Choosing moments to bound the energy of a C₇H₇ radical with one square in the Hubbard model

The molecule is C₇H₇, with the SMILES [CH2]C1=CC(C=C)=C1. Its seven carbons, numbered in that order, have one π orbital each, and the seven bonds are 1–2–3–4–5–6, 2–7 and 4–7. The Hamiltonian is H = −t Σ hᵢⱼ + U Σ nᵢ↑nᵢ↓, where hᵢⱼ = Σσ (c†ᵢσ cⱼσ + h.c.) hops along a bond. Here t = 1 and U = 2, so energies are in units of t.

E₀ is the lowest energy of this finite lattice model with seven π electrons. Which of nine families of constraints raise a lower bound on it most cheaply?

Bounds are rounded outwards (lower ones down, upper ones up). Unless stated otherwise, gaps and percentages come from the printed numbers.

The Hückel levels are ±2.264, ±1.279, ±0.488 and 0, so seven free electrons leave an open shell, with one in the orbital at 0, at a total of −8.06. With the interaction, the best determinant found gives E₀ ≤ −4.96575, and a Lanczos vector of spin 1/2 over 1225 determinants gives E₀ ≤ −5.39181. Their difference, 0.42606, serves as the correlation energy.

A ground state chosen with total Sᶻ = ½ makes the matrix ⟨A†B⟩ positive semidefinite for A, B in any list of operators, and has ⟨A†(Σnᵢ − 7)⟩ = ⟨A†(Sᶻ − ½)⟩ = 0, so the least ⟨H⟩ under these conditions is a lower bound. The first list has 1, cᵢσ, nᵢ, nᵢ↑nᵢ↓, cᵢ↑cᵢ↓, the spins Sᵢ and their adjoints. Averaging over particle–hole conjugation and the symmetry (3↔7) leaves 139 unknown moments, and the bound is −8.06291, which up to rounding is no better than dropping the interaction. No state has the optimal moments found. They make atom 2 empty, single and double with probabilities p₀ = 0.000, p₁ = 1.000 and p₂ = 0.000, for which Cauchy–Schwarz limits √(⟨h₁₂⟩² + ⟨h₂₃⟩² + ⟨h₂₇⟩²) to √(8p₁)(√p₀ + √p₂) = 0.00, yet they have √(1.663² + 0.769² + 0.769²) = 1.99.

At atom 2 the equations of motion are
  [c₂↑, H] = −c₁↑ − c₃↑ − c₇↑ + 2n₂↓c₂↑,
  [n₂↓c₂↑, H] = 2n₂↓c₂↑ − (n₂↓c₁↑ − S⁻₂c₁↓ + c†₁↓c₂↑c₂↓) − (n₂↓c₃↑ − S⁻₂c₃↓ + c†₃↓c₂↑c₂↓) − (n₂↓c₇↑ − S⁻₂c₇↓ + c†₇↓c₂↑c₂↓).
They suggest some of these nine candidates, each taken together with adjoints, spin-rotated images and i ↔ j:
- Hubbard operators: nᵢ↓cᵢ↑ on the 7 atoms
- bond hops: c†ᵢσ cⱼσ′ on the 7 bonds
- bond pairs: cᵢσ cⱼσ′ on the 7 bonds
- spin-dressed electrons: Sᶻᵢcⱼ↑ + S⁻ᵢcⱼ↓ on the 7 bonds
- pair-dressed holes: c†ⱼ↓cᵢ↑cᵢ↓ on the 7 bonds
- assisted hops: Σσ (nᵢ,−σ − ½)c†ᵢσ cⱼσ on the 7 bonds
- distant spin dressings: Sᶻᵢcₖ↑ + S⁻ᵢcₖ↓ on the 7 pairs i, k two bonds apart
- three-site operators: the spin-½ parts of c†cc, one factor per atom, on the 9 connected triples
- stationarity conditions: ⟨[H, A†B]⟩ = 0, true of any eigenstate, for A and B of the form cᵢ↑ or nᵢ↓cᵢ↑

Each round tries every candidate left. The table gives the share of the remaining gap that it closes, and in brackets the moments that it adds. Of those that close at least 2% and a third of the round's largest share, the best per added moment is kept. A row ends when its family is kept. We stop after six rounds. Figures for sets whose bounds aren't printed use unrounded values.

candidate | round 1 | round 2 | round 3 | round 4 | round 5 | round 6
Hubbard operators | 88% (47)
bond hops | 77% (162) | 1% (152) | 17% (126) | 5% (104) | 9% (51) | 5% (51)
bond pairs | 50% (71) | 0% (61) | 0% (55) | 0% (55) | 7% (27) | 2% (27)
spin-dressed electrons | 0% (115) | 64% (144)
pair-dressed holes | 50% (96) | 11% (130) | 11% (200) | 7% (258) | 19% (271) | 17% (271)
assisted hops | 46% (149) | 0% (134) | 0.1% (134) | 0.1% (134) | 5% (102) | 1% (102)
distant spin dressings | 0% (97) | 52% (124) | 57% (210)
three-site operators | 0% (596) | 16% (726) | 53% (917) | 49% (1091)
stationarity conditions | 0% (61) | 0.3% (42) | 3% (42) | 1% (42) | 13% (22)

round | added | moments | largest block | seconds for the kept set | E₀ ≥ | gap/correlation energy
1 | Hubbard operators | 186 | 12 | 0.1 | −5.70294 | 73%
2 | spin-dressed electrons | 330 | 22 | 0.3 | −5.50401 | 26%
3 | distant spin dressings | 540 | 31 | 0.7 | −5.43953 | 11%
4 | three-site operators | 1631 | 61 | 9.6 | −5.41630 | 5.7%
5 | stationarity conditions | 1653 | 61 | 10 | −5.41321 | 5.0%
6 | pair-dressed holes | 1924 | 71 | 12 | −5.40958 | 4.2%

The spin-dressed electrons work together with the Hubbard operators: they raise the bound by under 0.001 in round 1, but by 0.19893 in round 2. Once the Hubbard operators are in, the gain from bond hops falls from 2.046 to 0.004. Leaving one family out of the final set multiplies its gap by 37 (Hubbard operators), 3.7 (spin-dressed electrons), 1.87 (distant spin dressings), 2.2 (three-site operators), 1.12 (stationarity conditions) and 1.20 (pair-dressed holes).

Here are some uncertified moments of the optima found, beside the symmetry-averaged trial state's. Spin correlations are left out where the energy needn't fix them yet.

moment | round 1 | round 2 | round 6 | trial state
⟨n₁↑n₁↓⟩ | 0.098 | 0.124 | 0.132 | 0.138
⟨n₂↑n₂↓⟩ | 0.167 | 0.174 | 0.175 | 0.178
⟨n₃↑n₃↓⟩ | 0.093 | 0.115 | 0.122 | 0.125
⟨n₄↑n₄↓⟩ | 0.154 | 0.168 | 0.177 | 0.182
⟨n₅↑n₅↓⟩ | 0.154 | 0.163 | 0.162 | 0.166
⟨h₁₂⟩ | 1.380 | 1.460 | 1.498 | 1.518
⟨h₂₃⟩ | 0.827 | 0.777 | 0.739 | 0.734
⟨h₃₄⟩ | 0.963 | 0.996 | 1.022 | 1.032
⟨h₄₅⟩ | 0.966 | 0.910 | 0.845 | 0.833
⟨h₅₆⟩ | 1.511 | 1.564 | 1.595 | 1.619
⟨S₁·S₂⟩ | – | −0.379 | −0.387 | −0.386
⟨S₂·S₃⟩ | – | −0.142 | −0.104 | −0.100
⟨S₃·S₄⟩ | – | −0.216 | −0.203 | −0.201
⟨S₄·S₅⟩ | – | −0.167 | −0.122 | −0.110

The mean occupations per one-electron orbital, each rounded on its own, are:

level | round 1 | round 2 | round 6 | trial state
−2.264 | 1.979 | 1.961 | 1.954 | 1.957
−1.279 | 1.928 | 1.929 | 1.920 | 1.923
−0.488 | 1.644 | 1.769 | 1.806 | 1.827
0.000 | 1.000 | 1.000 | 1.000 | 1.000
0.488 | 0.356 | 0.231 | 0.194 | 0.173
1.279 | 0.072 | 0.071 | 0.080 | 0.077
2.264 | 0.021 | 0.039 | 0.046 | 0.043

With the multipliers checked in interval arithmetic, the families kept give −5.40958 ≤ E₀ ≤ −5.39181. For other values of U, here is the bracket with the first list and Hubbard operators, and the share of it that one more family closes.

U | 1 | 4 | 8 | 16
E₀ ≤ | −6.584 | −3.754 | −2.208 | −1.173
E₀ ≥ | −6.697 | −4.320 | −2.790 | −1.563
bond hops | 0.5% | 3% | 3% | 1%
bond pairs | 0% | 0% | 0.1% | 0.1%
spin-dressed electrons | 62% | 64% | 66% | 69%
pair-dressed holes | 20% | 7% | 5% | 3%
assisted hops | 0% | 0% | <0.1% | 0%
distant spin dressings | 58% | 40% | 27% | 14%
three-site operators | 20% | 12% | 7% | 3%
stationarity conditions | 0.5% | 1% | 1% | 0.1%